Weighted cluster bounds for the two-orbital Kanamori model on the simple hexagonal lattice at n = 3/2

Spin-½ electrons move on an infinite three-dimensional lattice. Each site i also has a second orbital, labelled i′. The bond vectors, in the lattice basis, are of two types:
  α: (1,0,0), (0,1,0), (1,1,0)
  β (between layers): (0,0,1)
Each site has eight bonds.

  H = Σ_bonds [−t T_ij − t′ T_i′j′] + Σ_sites [U d_i + U₂ d_i′ + U′ n_i n_i′ − J_H(2 S_i·S_i′ + (1/2) n_i n_i′ − P_ii′)],

with T_ij = Σ_σ (c†_iσ c_jσ + h.c.), n_i = n_i↑ + n_i↓, d_i = n_i↑ n_i↓, S_i the spin at i and P_ij = c†_i↑ c†_i↓ c_j↓ c_j↑ + h.c. Here t = 1, t′ = 0.5, U = 6, U₂ = 6, U′ = 3 and J_H = 1.5. There are n = 3/2 electrons per site, and e is the ground-state energy per site. How well do clusters of 2 to 4 sites bound e from below?

Bounds are rounded outwards (lower ones down, upper ones up), and levels are rounded down unless marked “about”. Unless stated otherwise, gaps and percentages come from the printed numbers.

Single bonds. Sharing each site's terms equally among its bonds writes H as a sum of two-site operators h.
  α, 3 per cell: h = −T_12 − 0.5 T_1′2′ + 0.75(d_1 + d_1′ + d_2 + d_2′) + (9/32)(n_1 n_1′ + n_2 n_2′) − 0.375(S_1·S_1′ + S_2·S_2′) + 0.1875(P_11′ + P_22′). With N = 0 to 8 electrons the lowest levels are 0, −1, −1.6678, −1.8962, −1.8204, −0.5837, 0.9572, 2.9375 and 5.25.
  β, 1 per cell: the same h as α.
The minima add, so e ≥ 3 × (−1.8962) − 1.8962 = −7.5848.

Upper bounds come from trial states. Uncorrelated sites, filled at random so as to minimize just the on-site terms, have energy 0.75. A Hartree–Fock state in a tripled cell (local spins up to 0.37 per orbital, hardly any net spin) gives e ≤ −0.9468. Separate rods holding 1/2 of the bonds, in matrix-product states of bond dimension 50, give e ≤ −0.4843. A gap is the distance from a lower bound to −0.9468, relative to the energy 0.75 + 0.9468 = 1.6968 gained over the uncorrelated sites.

Anderson's clusters. Averaging a ground state over the lattice's symmetries keeps its energy and gives equivalent terms equal means. So if a cluster operator h has the same total coefficient, for each type of term, as one cell of H − μ Σ (n_i + n_i′), then e − 1.5μ = ⟨h⟩, which is at least the lowest level λ of h over all sectors of particle number and Sᶻ. Each bound has its own best μ, and a cluster's means refer to a mixture of the lowest states of h with the right density. The table gives the lower bound on e when each total is shared equally, and when the shares are optimized. Sites are named by position, so 100 is the site at (1,0,0).
row | sites | shape | bonds | largest sector | equal weights | optimized | gap | seconds
(a) | 000 001 010 | path | 1α 1β | 400 | −6.6184 | −6.0663 | 302% | 0.6
(b) | 000 001 010 011 | 4-ring | 2α 2β | 4900 | −5.4342 | −5.4342 | 264% | 2
(c) | 000 001 010 110 | triangle, one dangling site | 3α 1β | 4900 | −4.8467 | −4.2698 | 196% | 10

Number the sites as listed, from 1. Row (a) has bonds α 13, β 12. In its certificate, at μ = 0.42, h is the sum over rows of the coefficient times the average of the operators.
operators | equal share | mean at equal shares (uncertified) | optimized coefficient, rounded
d_i, total 6:
  d_1 | 1/3 | 0.20 | 3.61
  d_2 | 1/3 | 0.02 | 0.18
  d_3 | 1/3 | 0.18 | 2.21
d_i′, total 6:
  d_1′ | 1/3 | 0.13 | 3.72
  d_2′ | 1/3 | 0.01 | −0.14
  d_3′ | 1/3 | 0.09 | 2.42
n_i n_i′, total 2.25:
  n_1 n_1′ | 1/3 | 0.78 | 1.31
  n_2 n_2′ | 1/3 | 0.18 | 0.14
  n_3 n_3′ | 1/3 | 0.68 | 0.8
S_i·S_i′, total −3:
  S_1·S_1′ | 1/3 | 0.02 | −1.62
  S_2·S_2′ | 1/3 | 0.03 | −0.25
  S_3·S_3′ | 1/3 | 0.02 | −1.13
P_ii′, total 1.5:
  P_11′ | 1/3 | −0.02 | 0.82
  P_22′ | 1/3 | −0.01 | 0.11
  P_33′ | 1/3 | −0.02 | 0.57
n_i, total −0.42:
  n_1 | 1/3 | 0.97 | −0.23
  n_2 | 1/3 | 0.60 | −0.39
  n_3 | 1/3 | 0.93 | 0.2
n_i′, total −0.42:
  n_1′ | 1/3 | 0.84 | −0.4
  n_2′ | 1/3 | 0.39 | 0.11
  n_3′ | 1/3 | 0.77 | −0.13
The terms that leave no choice add −3 T_13 − 1.5 T_1′3′ − T_12 − 0.5 T_1′2′.
With 0, 1, 2, … electrons the lowest levels are about 0.00, −3.22, −5.36, −6.39, −6.695, −6.697, −6.53, −6.06, −5.40, −1.25, 4.30, 11.07, 19.32. The proved minimum gives e ≥ −6.6975 + 0.42 × 1.5 = −6.0675. A separate certificate, not shown, has less rounded coefficients, and its own minimum over all particle numbers gives −6.0663. Equal weights let ⟨n_1 n_1′⟩ exceed ⟨n_2 n_2′⟩ by 0.60, and the optimum brings both to about 0.51.

Reweighting (a) gains 0.5521, or 10% of its gap at equal weights. By the unrounded bounds of separate runs, reweighting only n_i with n_i′ gives 66% of that gain, only d_i with d_i′ gives 60%, only n_i n_i′ gives 38%, only P_ii′ gives under 1% and only S_i·S_i′ gives under 1%. Reweighting all but n_i with n_i′ gives 95%, all but d_i with d_i′ gives 74%, all but n_i n_i′ gives 95%, all but P_ii′ gives 99% and all but S_i·S_i′ gives 97%.

The gap 5.1195 of (a) splits among the terms of H by the difference of their uncertified means:
term | coefficient per site | mean in the bound | in the best trial state | part of the gap
T_ij on α bonds | −3 | 1.5959 | 0.5194 | 3.230
T_i′j′ on α bonds | −1.5 | 1.2488 | 0.3533 | 1.343
T_ij on β bonds | −1 | 0.9896 | 0.3206 | 0.669
T_i′j′ on β bonds | −0.5 | 1.2469 | 0.2543 | 0.496
d_i | 6 | 0.1332 | 0.0663 | −0.401
d_i′ | 6 | 0.0579 | 0.0307 | −0.163
n_i n_i′ | 2.25 | 0.5142 | 0.5581 | 0.099
S_i·S_i′ | −3 | 0.0242 | 0.0829 | −0.176
P_ii′ | 1.5 | −0.0156 | 0.0000 | 0.023

Result: −4.2698 ≤ e ≤ −0.9468, a gap of 196%. The lower bound comes from row (c), by a separate certificate that is not shown.